Ground state of 3 logarithmic charges on the half-line x > −2 beside 2 fixed charges

3 classical unit charges move on the half-line x > −2, with the pair energy −ln|x − x′|. Each also has the energy U(x) = (1/2)x − 3 ln|x + 2| − ln|x|, from a uniform field, a charge 3 fixed at −2 and a charge 1 fixed at 0. Find the lowest energy E₀, and how many charges lie on each side of 0.

Bounds, including the cost of any other n, are rounded outwards (lower ones down, upper ones up). Gaps come from the printed bounds.

With the order fixed, and the number n of charges left of 0, every term is convex, so the energy lies above its tangent plane and a stationary point is that sector's minimum. Following Stieltjes, let y = Π(x − x_i). The force on x_i from the other mobile charges is y″/(2y′), and must equal U′ = 1/2 − 3/(x + 2) − 1/x. So (x² + 2x)y″ + (−x² + 6x + 4)y′ vanishes at all 3 zeros of y, and is a multiple of y. The leading power fixes the factor as −3x + λ, with λ still free.

Moving −3xy to the left leaves a tridiagonal eigenvalue problem for λ:
1 ↦ 3x
x ↦ 2x² + 6x + 4
x² ↦ x³ + 14x² + 12x
x³ ↦ 24x³ + 24x²
The leading minors of λ minus this matrix, by the three-term recursion, are
λ
λ² − 6λ − 12
λ³ − 20λ² + 48λ + 168
λ⁴ − 44λ³ + 504λ² − 840λ − 3744

The last has 4 real roots. Each gives a y with a different n, as isolating its zeros in interval arithmetic shows, so every sector is covered. Σx and E use the unrounded zeros.
λ | Σx | zeros | n | E, at least
−1.904 | 25.904 | 3.561, 7.95, 14.393 | 0 | −19.213171
5.157 | 18.843 | −0.658, 6.444, 13.056 | 1 | −16.4788
14.56 | 9.44 | −1.024, −0.363, 10.827 | 2 | −10.2063
26.188 | −2.188 | −1.259, −0.697, −0.232 | 3 | 0.2087
Each sector attains its E, so −19.213171 ≤ E₀ ≤ −19.213170, with n = 0. Any other n costs at least 2.7 more. For n = 0, y ≈ x³ − 25.90x² + 194.0x − 407.5.

Cluster bounds, for comparison. Averaging over all subsets of m charges, E is 6/(m(m − 1)) times the mean energy of a subset in the weaker field tU, with t = (m − 1)/2. The same equation gives a subset's minimum. The last column is the gap per pair, relative to the unit coupling.
m | t | best positions | minimum | factor | lower bound | gap
2 | 1/2 | 4.18, 13.083 | −6.67378 | 3 | −20.022 | 27%